# What squares of pair operators can't prove: two C–N σ bonds and one N–H σ bond of pyrrolidine

Pyrrolidine (C₄H₉N, SMILES C1CCNC1, with its heavy atoms numbered from the left). Bond lengths in Å: C3–N, N–C5 1.45; N–H12 1.02. We keep 6 electrons in 6 localized RHF/6-31G orbitals, and freeze the other 34. Filled in the mean field: 1 = σ(C3–N), 2 = σ(N–C5), 3 = σ(N–H12). Empty: 4 = σ*(N–H12), 5 = σ*(C3–N), 6 = σ*(N–C5). Only the repulsion integrals that round to at least 20 millihartree in size are kept, and the mean field of the others is included in h.

H = Σ h_pq E_pq + ½ Σ (pq|rs) (E_pq E_rs − δ_qr E_ps), where E_pq = a†_p↑ a_q↑ + a†_p↓ a_q↓. It is defined by these rounded integrals, in millihartree, with h_pq = h_qp and (pq|rs) = (qp|rs) = (rs|pq). Any others are zero.
h11 = −3379, h22 = −3379, h33 = −3387, h44 = −2338, h55 = −2301, h66 = −2301, h12 = −235, h13 = −217, h14 = −17, h15 = 530, h16 = −58, h23 = −217, h24 = −17, h25 = 58, h26 = −530, h34 = −516, h35 = 64, h36 = −64, h45 = −25, h46 = 25, h56 = −43
(11|11) = 734, (11|22) = 471, (11|33) = 473, (11|44) = 454, (11|55) = 663, (11|66) = 450, (22|22) = 734, (22|33) = 473, (22|44) = 454, (22|55) = 450, (22|66) = 663, (33|33) = 754, (33|44) = 679, (33|55) = 453, (33|66) = 453, (44|44) = 667, (44|55) = 437, (44|66) = 437, (55|55) = 655, (55|66) = 433, (66|66) = 655
(12|12) = 24, (13|13) = 24, (14|14) = 21, (15|15) = 170, (16|16) = 20, (23|23) = 24, (24|24) = 21, (25|25) = 20, (26|26) = 170, (34|34) = 174, (35|35) = 22, (36|36) = 22, (45|45) = 20, (46|46) = 20, (56|56) = 20
(11|12) = 31, (11|13) = 27, (11|15) = −51, (11|24) = −20, (11|25) = −29, (11|26) = 117, (11|34) = 118, (11|35) = −32, (11|46) = −30, (22|12) = 31, (22|14) = −20, (22|15) = −117, (22|16) = 29, (22|23) = 27, (22|26) = 51, (22|34) = 118, (22|36) = 32, (22|45) = 30, (33|13) = 29, (33|14) = 28, (33|15) = −122, (33|23) = 29, (33|24) = 28, (33|26) = 122, (33|34) = 46, (33|56) = 31, (44|14) = 20, (44|15) = −121, (44|24) = 20, (44|26) = 121, (44|56) = 24, (55|12) = 20, (55|15) = −21, (55|25) = −22, (55|26) = 116, (55|34) = 117, (55|35) = −24, (55|46) = −24, (66|12) = 20, (66|15) = −116, (66|16) = 22, (66|26) = 21, (66|34) = 117, (66|36) = 24, (66|45) = 24
(15|26) = −60, (15|34) = −59, (26|34) = 59

Proved bounds are rounded outwards, and gaps and percentages come from the printed numbers. Means, estimates and other approximate numbers below are rounded one at a time, so a list of them can miss its exact total in the last digit, and one that shows as zero may just be small.

A lower bound L on the lowest energy E of 6 electrons is proved by writing H − L as a sum of squares |A|² = A†A, plus terms that vanish for 6 electrons. Suppose that each A is a linear combination of annihilators and products of two annihilators, or is the adjoint of one. These are the D and Q conditions on the two-electron density matrix. How high can L be? It can't exceed the mean of H under any linear rule for taking means that gives 1 the mean 1, those vanishing terms the mean 0, and each such square a nonnegative mean, even if no state has those means. The aim is to build such a rule by hand, with as low an energy as possible, and then to find a square of another type that rules it out.

## How pairs couple

The mean-field determinant Φ = |222000⟩ has the energy −2·3379 − 2·3379 − 2·3387 + 734 + 734 + 754 + 4·471 + 4·473 + 4·473 − 2·24 − 2·24 − 2·24 = −12544. Let P_pp = a_p↓ a_p↑ and P_pq = a_q↓ a_p↑ + a_p↓ a_q↑ remove singlet pairs, and let R_pq = (√2 a_q↑ a_p↑, a_q↓ a_p↑ + a_q↑ a_p↓, √2 a_q↓ a_p↓) remove a triplet pair. Write P12 for P_pq with p = 1 and q = 2, and so on. Each of these operators with p ≠ q is √2 times a normalized one.

H moves a normalized pair from the filled orbitals i, j to the empty orbitals a, b with the amplitude (ia|jb) + (ib|ja) for a singlet and (ia|jb) − (ib|ja) for a triplet, except that each doubly occupied orbital brings a factor 1/√2. Where that factor occurs once, we use 0.7, which keeps the numbers rational and just shrinks that excitation by 1%.

| singlet from | to 44 | to 45 | to 46 | to 55 | to 56 | to 66 |
| --- | --- | --- | --- | --- | --- | --- |
| 11 | 21 | 0 | 0 | 170 | 0 | 20 |
| 12 | 0 | 0 | 0 | 0 | −60 | 0 |
| 13 | 0 | −59 | 0 | 0 | 0 | 0 |
| 22 | 21 | 0 | 0 | 20 | 0 | 170 |
| 23 | 0 | 0 | 59 | 0 | 0 | 0 |
| 33 | 174 | 0 | 0 | 22 | 0 | 22 |

| triplet from | to 45 | to 46 | to 56 |
| --- | --- | --- | --- |
| 12 | 0 | 0 | −60 |
| 13 | 59 | 0 | 0 |
| 23 | 0 | −59 | 0 |

## A density matrix that no state has

In a real state, each excitation with the amplitude t has to be paid for with a probability t² of being excited. But pair operators can't tell whether several excitations share the same probability. Choose some filled orbitals and as many empty ones, and let Ω be Φ with all the electrons of the first moved into the second. Match the pairs in the first set one-to-one with those in the second, singlets with singlets and triplets with triplets, and let χ be the sum of those pair excitations of Φ, each with the sign that lowers the energy. Then take means with
ρ = (|Φ⟩⟨Φ| + t |χ⟩⟨Φ| + t |Φ⟩⟨χ| + t² |Ω⟩⟨Ω|)/(1 + t²).
With two or more orbitals in each set, this isn't a positive operator. But if A removes two electrons, with the vectors of coefficients x on the chosen filled pairs and y on the chosen empty ones, then |AΦ| ≥ |x|, |AΩ| ≥ |y| and |⟨Aχ|AΦ⟩| ≤ |x||y|. So the mean of |A|² is at least (|x| − t|y|)²/(1 + t²) ≥ 0. The same holds if A adds two, with x and y exchanged, and operators that add or remove one electron don't see χ at all. With v = −⟨χ|H|Φ⟩, which is the sum of the sizes of the matched amplitudes with each triplet counted three times, and Δ for the energy of Ω above Φ, the mean of H lies (2tv − t²Δ)/(1 + t²) below that in Φ. The best t makes this √(Δ²/4 + v²) − Δ/2. Of the choices that empty just one orbital, the table has only the main ones.

| emptied | filled | v for the best matching | Δ | lowering |
| --- | --- | --- | --- | --- |
| 1 | 5 | 170 | 1925 | 14.9 |
| 2 | 6 | 170 | 1925 | 14.9 |
| 3 | 4 | 174 | 1871 | 16.0 |
| 12 | 45 | 170 + 21 = 191 | 4412 | 8.3 |
| 12 | 46 | 21 + 170 = 191 | 4412 | 8.3 |
| 12 | 56 | 170 + 60 + 170 + 3·60 = 580 | 3858 | 85.3 |
| 13 | 45 | 170 + 59 + 174 + 3·59 = 580 | 3806 | 86.4 |
| 13 | 46 | 20 + 174 = 194 | 4358 | 8.6 |
| 13 | 56 | 170 + 22 = 192 | 4390 | 8.4 |
| 23 | 45 | 20 + 174 = 194 | 4358 | 8.6 |
| 23 | 46 | 170 + 59 + 174 + 3·59 = 580 | 3806 | 86.4 |
| 23 | 56 | 170 + 22 = 192 | 4390 | 8.4 |
| 123 | 456 | 170 + 60 + 59 + 170 + 59 + 174 + 3·60 + 3·59 + 3·59 = 1226 | 5749 | 250.5 |

The best choice has Ω = |000222⟩ and
χ = (−P55†P11 + 0.5 P56†P12 + 0.5 P45†P13 − P66†P22 − 0.5 P46†P23 − P44†P33 + 0.5 R56†·R12 − 0.5 R45†·R13 + 0.5 R46†·R23) Φ.
The best t is the unrounded lowering divided by v, so take t = 0.2. The mean of H is then −12544 − 260.44/1.04 ≤ −12794.4, and no proof from these squares can give a higher L.

For comparison, diagonalizing gives E ≈ −12604.2, and solving the semidefinite program shows that the best such proof gives L ≈ −12802.5 (both computed, not proved). So the true correlation energy is about 60.2, these squares allow 258.5, and ρ accounts for 96% of the difference.

## Looking for a square that it makes negative

The flaw in ρ is that one rare event, Ω, supports many excitations at once. An operator that undoes one electron's excitation can see that, because it meets every pair excitation that this electron is part of. So try squares of A + Σ c B, where A is E_ia, or the spin vector S_ia = ½ a_i† σ a_a with σ the Pauli matrices, and each B is an excitation E_bj or S_bj. Here i and j are among the orbitals that Ω empties, and a and b among those that it fills. Leaving out the factor 1/(1 + t²), the mean of |E_ia|² is 2t², from Ω, that of |E_bj|² is 2, from Φ, and that of E_ia†E_bj is t m, where m = ⟨χ|E_ai E_bj|Φ⟩. Different B have no cross terms. The best coefficients are therefore c = −t m/2, and leave (2 − Σ m²/2) t². For spin vectors, with m = ⟨χ|S_ai·S_bj|Φ⟩, each 2 becomes 1.5.

| A | m | lowest mean, divided by t² |
| --- | --- | --- |
| E15 | −2 with E51, 4 with E62, 4 with E43 | −16.00 |
| E26 | 4 with E51, −2 with E62, −4 with E43 | −16.00 |
| E34 | 4 with E51, −4 with E62, −2 with E43 | −16.00 |

The lowest mean is exactly zero for the other choices of A, which are E14, E16, E24, E25, E35, E36, S14, S15, S16, S24, S25, S26, S34, S35 and S36.

So ρ fails the G condition. Take the square |E15 + 0.2 E51 − 0.4 E62 − 0.4 E43|². Its values in Φ, between Φ and χ, and in Ω are 0.72, −3.6 and 2, so its mean is
(0.72 − 7.2 t + 2 t²)/(1 + t²) ≈ −0.62.
A square can't have a negative mean in any state, so no state, pure or mixed, has the one- and two-electron density matrices of ρ.

## What such squares add to the proof

A square can raise L only if it is negative under every rule that reaches L, and it stays useful in a tight proof only if it is nearly zero in the true ground state. These can pull apart, so beside each of the most negative ones, up to five in all, try the same operators with the coefficients that make it smallest in the ground state. The last column is the rise in the best L when that one square is allowed too (computed, not proved).

| operator to square | mean with ρ | mean in the ground state | rise in L |
| --- | --- | --- | --- |
| E15 + 0.2 E51 − 0.4 E62 − 0.4 E43 | −0.615 | 0.547 | 36.4 |
| E15 + 0.08 E51 − 0.04 E62 − 0.04 E43 | −0.089 | 0.000 | 37.8 |
| E26 − 0.4 E51 + 0.2 E62 + 0.4 E43 | −0.615 | 0.547 | 36.4 |
| E26 − 0.04 E51 + 0.08 E62 + 0.04 E43 | −0.089 | 0.000 | 37.8 |
| E34 − 0.4 E51 + 0.4 E62 + 0.2 E43 | −0.615 | 0.547 | 35.6 |
| E34 − 0.04 E51 + 0.04 E62 + 0.09 E43 | −0.094 | 0.001 | 38.8 |

## Result

It is proved that squares of pair operators alone can't give a bound above −12794.4 for this Hamiltonian, which is about 190 millihartree below the computed E. With all the squares in the last table they would give about −12686.6, and with every square of a one-electron operator (the full G condition) about −12606.7.

# The same method for two C–N σ bonds and one N–H σ bond of pyrrolidine with its N–H12 bond stretched to 1.60 Å

Pyrrolidine (C₄H₉N, SMILES C1CCNC1, with its heavy atoms numbered from the left), with its N–H12 bond stretched from 1.02 to 1.60 Å. Bond lengths in Å: C3–N, N–C5 1.45. We keep 6 electrons in 6 localized RHF/6-31G orbitals, and freeze the other 34. Filled in the mean field: 1 = σ(C3–N), 2 = σ(N–C5), 3 = σ(N–H12). Empty: 4 = σ*(N–H12), 5 = σ*(C3–N), 6 = σ*(N–C5). Only the repulsion integrals that round to at least 20 millihartree in size are kept, and the mean field of the others is included in h.

H = Σ h_pq E_pq + ½ Σ (pq|rs) (E_pq E_rs − δ_qr E_ps), where E_pq = a†_p↑ a_q↑ + a†_p↓ a_q↓. It is defined by these rounded integrals, in millihartree, with h_pq = h_qp and (pq|rs) = (qp|rs) = (rs|pq). Any others are zero.
h11 = −3305, h22 = −3305, h33 = −2595, h44 = −2353, h55 = −2197, h66 = −2197, h12 = −263, h13 = −100, h14 = −46, h15 = 469, h16 = −63, h23 = −100, h24 = −46, h25 = 63, h26 = −469, h34 = −539, h35 = 47, h36 = −47, h45 = −6, h46 = 6, h56 = 26
(11|11) = 742, (11|22) = 476, (11|33) = 410, (11|44) = 437, (11|55) = 664, (11|66) = 448, (22|22) = 742, (22|33) = 410, (22|44) = 437, (22|55) = 448, (22|66) = 664, (33|33) = 528, (33|44) = 532, (33|55) = 381, (33|66) = 381, (44|44) = 572, (44|55) = 410, (44|66) = 410, (55|55) = 653, (55|66) = 425, (66|66) = 653
(12|12) = 24, (13|13) = 24, (14|14) = 25, (15|15) = 169, (16|16) = 21, (23|23) = 24, (24|24) = 25, (25|25) = 21, (26|26) = 169, (34|34) = 180, (45|45) = 20, (46|46) = 20
(11|12) = 33, (11|15) = −59, (11|25) = −31, (11|26) = 118, (11|34) = 146, (11|35) = −24, (11|46) = −27, (22|12) = 33, (22|15) = −118, (22|16) = 31, (22|26) = 59, (22|34) = 146, (22|36) = 24, (22|45) = 27, (33|13) = 29, (33|14) = 23, (33|15) = −87, (33|23) = 29, (33|24) = 23, (33|26) = 87, (44|13) = 22, (44|15) = −109, (44|23) = 22, (44|26) = 109, (44|34) = 28, (55|15) = −20, (55|25) = −24, (55|26) = 113, (55|34) = 135, (55|35) = −20, (55|46) = −23, (66|15) = −113, (66|16) = 24, (66|26) = 20, (66|34) = 135, (66|36) = 20, (66|45) = 23
(13|14) = 23, (14|45) = −20, (15|26) = −60, (15|34) = −62, (23|24) = 23, (24|46) = 20, (26|34) = 62

A lower bound L on the lowest energy E of 6 electrons is proved by writing H − L as a sum of squares |A|² = A†A, plus terms that vanish for 6 electrons. Suppose that each A is a linear combination of annihilators and products of two annihilators, or is the adjoint of one.

## How pairs couple

The mean-field determinant Φ = |222000⟩ has the energy −2·3305 − 2·3305 − 2·2595 + 742 + 742 + 528 + 4·476 + 4·410 + 4·410 − 2·24 − 2·24 − 2·24 = −11358.

| singlet from | to 44 | to 45 | to 46 | to 55 | to 56 | to 66 |
| --- | --- | --- | --- | --- | --- | --- |
| 11 | 25 | 0 | 0 | 169 | 0 | 21 |
| 12 | 0 | 0 | 0 | 0 | −60 | 0 |
| 13 | 0 | −62 | 0 | 0 | 0 | 0 |
| 22 | 25 | 0 | 0 | 21 | 0 | 169 |
| 23 | 0 | 0 | 62 | 0 | 0 | 0 |
| 33 | 180 | 0 | 0 | 0 | 0 | 0 |

| triplet from | to 45 | to 46 | to 56 |
| --- | --- | --- | --- |
| 12 | 0 | 0 | −60 |
| 13 | 62 | 0 | 0 |
| 23 | 0 | −62 | 0 |

## A density matrix that no state has

Of the choices that empty just one orbital, the table has only the main ones.

| emptied | filled | v for the best matching | Δ | lowering |
| --- | --- | --- | --- | --- |
| 1 | 5 | 169 | 1953 | 14.5 |
| 2 | 6 | 169 | 1953 | 14.5 |
| 3 | 4 | 180 | 740 | 41.5 |
| 12 | 45 | 169 + 25 = 194 | 3713 | 10.1 |
| 12 | 46 | 25 + 169 = 194 | 3713 | 10.1 |
| 12 | 56 | 169 + 60 + 169 + 3·60 = 578 | 3962 | 82.6 |
| 13 | 45 | 169 + 62 + 180 + 3·62 = 597 | 2663 | 127.7 |
| 13 | 46 | 21 + 180 = 201 | 3231 | 12.5 |
| 13 | 56 | 169 | 3776 | 7.5 |
| 23 | 45 | 21 + 180 = 201 | 3231 | 12.5 |
| 23 | 46 | 169 + 62 + 180 + 3·62 = 597 | 2663 | 127.7 |
| 23 | 56 | 169 | 3776 | 7.5 |
| 123 | 456 | 169 + 60 + 62 + 169 + 62 + 180 + 3·60 + 3·62 + 3·62 = 1254 | 4642 | 317.1 |

The best choice has Ω = |000222⟩ and
χ = (−P55†P11 + 0.5 P56†P12 + 0.5 P45†P13 − P66†P22 − 0.5 P46†P23 − P44†P33 + 0.5 R56†·R12 − 0.5 R45†·R13 + 0.5 R46†·R23) Φ.
The best t is the unrounded lowering divided by v, so take t = 0.25. The mean of H is then −11358 − 336.875/1.0625 ≤ −11675.0, and no proof from these squares can give a higher L.

For comparison, diagonalizing gives E ≈ −11443.2, and solving the semidefinite program shows that the best such proof gives L ≈ −11686.0 (both computed, not proved). So the true correlation energy is about 85.2, these squares allow 328.0, and ρ accounts for 95% of the difference.

## Looking for a square that it makes negative

| A | m | lowest mean, divided by t² |
| --- | --- | --- |
| E15 | −2 with E51, 4 with E62, 4 with E43 | −16.00 |
| E26 | 4 with E51, −2 with E62, −4 with E43 | −16.00 |
| E34 | 4 with E51, −4 with E62, −2 with E43 | −16.00 |

The lowest mean is exactly zero for the other choices of A, which are E14, E16, E24, E25, E35, E36, S14, S15, S16, S24, S25, S26, S34, S35 and S36.

So ρ fails the G condition. Take the square |E15 + 0.25 E51 − 0.5 E62 − 0.5 E43|². Its values in Φ, between Φ and χ, and in Ω are 1.125, −4.5 and 2, so its mean is
(1.125 − 9 t + 2 t²)/(1 + t²) ≈ −0.94.
A square can't have a negative mean in any state, so no state, pure or mixed, has the one- and two-electron density matrices of ρ.

## What such squares add to the proof

The last column is the rise in the best L when that one square is allowed too (computed, not proved).

| operator to square | mean with ρ | mean in the ground state | rise in L |
| --- | --- | --- | --- |
| E15 + 0.25 E51 − 0.5 E62 − 0.5 E43 | −0.941 | 0.888 | 47.7 |
| E15 + 0.08 E51 − 0.04 E62 − 0.05 E43 | −0.107 | 0.001 | 36.4 |
| E26 − 0.5 E51 + 0.25 E62 + 0.5 E43 | −0.941 | 0.888 | 47.7 |
| E26 − 0.04 E51 + 0.08 E62 + 0.05 E43 | −0.107 | 0.001 | 36.4 |
| E34 − 0.5 E51 + 0.5 E62 + 0.25 E43 | −0.941 | 0.842 | 45.3 |
| E34 − 0.04 E51 + 0.04 E62 + 0.22 E43 | −0.143 | 0.003 | 12.3 |

## Result

It is proved that squares of pair operators alone can't give a bound above −11675.0 for this Hamiltonian, which is about 232 millihartree below the computed E. With all the squares in the last table they would give about −11575.6, and with every square of a one-electron operator (the full G condition) about −11446.5.

# The same method for two C–N σ bonds and one N–H σ bond of pyrrolidine with its N–H12 bond stretched to 2.25 Å

Pyrrolidine (C₄H₉N, SMILES C1CCNC1, with its heavy atoms numbered from the left), with its N–H12 bond stretched from 1.02 to 2.25 Å. Bond lengths in Å: C3–N, N–C5 1.45. We keep 6 electrons in 6 localized RHF/6-31G orbitals, and freeze the other 34. Filled in the mean field: 1 = σ(C3–N), 2 = σ(N–C5), 3 = σ(N–H12). Empty: 4 = σ*(N–H12), 5 = σ*(C3–N), 6 = σ*(N–C5). Only the repulsion integrals that round to at least 20 millihartree in size are kept, and the mean field of the others is included in h.

H = Σ h_pq E_pq + ½ Σ (pq|rs) (E_pq E_rs − δ_qr E_ps), where E_pq = a†_p↑ a_q↑ + a†_p↓ a_q↓. It is defined by these rounded integrals, in millihartree, with h_pq = h_qp and (pq|rs) = (qp|rs) = (rs|pq). Any others are zero.
h11 = −3235, h22 = −3235, h33 = −2128, h44 = −2275, h55 = −2100, h66 = −2100, h12 = −262, h13 = −13, h15 = 430, h16 = −62, h23 = −13, h25 = 62, h26 = −430, h34 = −609, h45 = 51, h46 = −51, h56 = 30
(11|11) = 745, (11|22) = 482, (11|33) = 344, (11|44) = 434, (11|55) = 663, (11|66) = 448, (22|22) = 745, (22|33) = 344, (22|44) = 434, (22|55) = 448, (22|66) = 663, (33|33) = 422, (33|44) = 437, (33|55) = 320, (33|66) = 320, (44|44) = 504, (44|55) = 405, (44|66) = 405, (55|55) = 650, (55|66) = 420, (66|66) = 650
(12|12) = 25, (14|14) = 27, (15|15) = 169, (16|16) = 21, (24|24) = 27, (25|25) = 21, (26|26) = 169, (34|34) = 181, (45|45) = 20, (46|46) = 20
(11|12) = 33, (11|15) = −61, (11|25) = −31, (11|26) = 120, (11|34) = 163, (22|12) = 33, (22|15) = −120, (22|16) = 31, (22|26) = 61, (22|34) = 163, (33|15) = −64, (33|26) = 64, (44|15) = −106, (44|26) = 106, (44|34) = 55, (55|25) = −24, (55|26) = 113, (55|34) = 147, (66|15) = −113, (66|16) = 24, (66|34) = 147
(13|14) = 21, (14|45) = −21, (15|26) = −61, (15|34) = −62, (23|24) = 21, (24|46) = 21, (26|34) = 62

A lower bound L on the lowest energy E of 6 electrons is proved by writing H − L as a sum of squares |A|² = A†A, plus terms that vanish for 6 electrons. Suppose that each A is a linear combination of annihilators and products of two annihilators, or is the adjoint of one.

## How pairs couple

The mean-field determinant Φ = |222000⟩ has the energy −2·3235 − 2·3235 − 2·2128 + 745 + 745 + 422 + 4·482 + 4·344 + 4·344 − 2·25 = −10654.

| singlet from | to 44 | to 45 | to 46 | to 55 | to 56 | to 66 |
| --- | --- | --- | --- | --- | --- | --- |
| 11 | 27 | 0 | 0 | 169 | 0 | 21 |
| 12 | 0 | 0 | 0 | 0 | −61 | 0 |
| 13 | 0 | −62 | 0 | 0 | 0 | 0 |
| 22 | 27 | 0 | 0 | 21 | 0 | 169 |
| 23 | 0 | 0 | 62 | 0 | 0 | 0 |
| 33 | 181 | 0 | 0 | 0 | 0 | 0 |

| triplet from | to 45 | to 46 | to 56 |
| --- | --- | --- | --- |
| 12 | 0 | 0 | −61 |
| 13 | 62 | 0 | 0 |
| 23 | 0 | −62 | 0 |

## A density matrix that no state has

Of the choices that empty just one orbital, the table has only the main ones.

| emptied | filled | v for the best matching | Δ | lowering |
| --- | --- | --- | --- | --- |
| 3 | 4 | 181 | 400 | 69.7 |
| 12 | 45 | 169 + 27 = 196 | 3470 | 11.0 |
| 12 | 46 | 27 + 169 = 196 | 3470 | 11.0 |
| 12 | 56 | 169 + 61 + 169 + 3·61 = 582 | 3960 | 83.8 |
| 13 | 45 | 169 + 62 + 181 + 3·62 = 598 | 2345 | 143.7 |
| 13 | 46 | 21 + 181 = 202 | 2909 | 14.0 |
| 13 | 56 | 169 | 3573 | 8.0 |
| 23 | 45 | 21 + 181 = 202 | 2909 | 14.0 |
| 23 | 46 | 169 + 62 + 181 + 3·62 = 598 | 2345 | 143.7 |
| 23 | 56 | 169 | 3573 | 8.0 |
| 123 | 456 | 169 + 61 + 62 + 169 + 62 + 181 + 3·61 + 3·62 + 3·62 = 1259 | 4348 | 338.2 |

The best choice has Ω = |000222⟩ and
χ = (−P55†P11 + 0.5 P56†P12 + 0.5 P45†P13 − P66†P22 − 0.5 P46†P23 − P44†P33 + 0.5 R56†·R12 − 0.5 R45†·R13 + 0.5 R46†·R23) Φ.
The best t is the unrounded lowering divided by v, so take t = 0.27. The mean of H is then −10654 − 362.8908/1.0729 ≤ −10992.2, and no proof from these squares can give a higher L.

For comparison, diagonalizing gives E ≈ −10769.0, and solving the semidefinite program shows that the best such proof gives L ≈ −11019.0 (both computed, not proved). So the true correlation energy is about 115.0, these squares allow 365.0, and ρ accounts for 89% of the difference.

## Looking for a square that it makes negative

| A | m | lowest mean, divided by t² |
| --- | --- | --- |
| E15 | −2 with E51, 4 with E62, 4 with E43 | −16.00 |
| E26 | 4 with E51, −2 with E62, −4 with E43 | −16.00 |
| E34 | 4 with E51, −4 with E62, −2 with E43 | −16.00 |

The lowest mean is exactly zero for the other choices of A, which are E14, E16, E24, E25, E35, E36, S14, S15, S16, S24, S25, S26, S34, S35 and S36.

So ρ fails the G condition. Take the square |E15 + 0.27 E51 − 0.54 E62 − 0.54 E43|². Its values in Φ, between Φ and χ, and in Ω are 1.3122, −4.86 and 2, so its mean is
(1.3122 − 9.72 t + 2 t²)/(1 + t²) ≈ −1.1.
A square can't have a negative mean in any state, so no state, pure or mixed, has the one- and two-electron density matrices of ρ.

## What such squares add to the proof

The last column is the rise in the best L when that one square is allowed too (computed, not proved).

| operator to square | mean with ρ | mean in the ground state | rise in L |
| --- | --- | --- | --- |
| E15 + 0.27 E51 − 0.54 E62 − 0.54 E43 | −1.087 | 1.024 | 41.0 |
| E15 + 0.08 E51 − 0.04 E62 − 0.04 E43 | −0.088 | 0.002 | 13.6 |
| E26 − 0.54 E51 + 0.27 E62 + 0.54 E43 | −1.087 | 1.024 | 41.0 |
| E26 − 0.04 E51 + 0.08 E62 + 0.04 E43 | −0.088 | 0.002 | 13.6 |
| E34 − 0.54 E51 + 0.54 E62 + 0.27 E43 | −1.087 | 1.066 | 19.9 |
| E34 − 0.03 E51 + 0.03 E62 + 0.38 E43 | −0.095 | 0.018 | 0.0 |

## Result

It is proved that squares of pair operators alone can't give a bound above −10992.2 for this Hamiltonian, which is about 223 millihartree below the computed E. With all the squares in the last table they would give about −10948.4, and with every square of a one-electron operator (the full G condition) about −10772.9.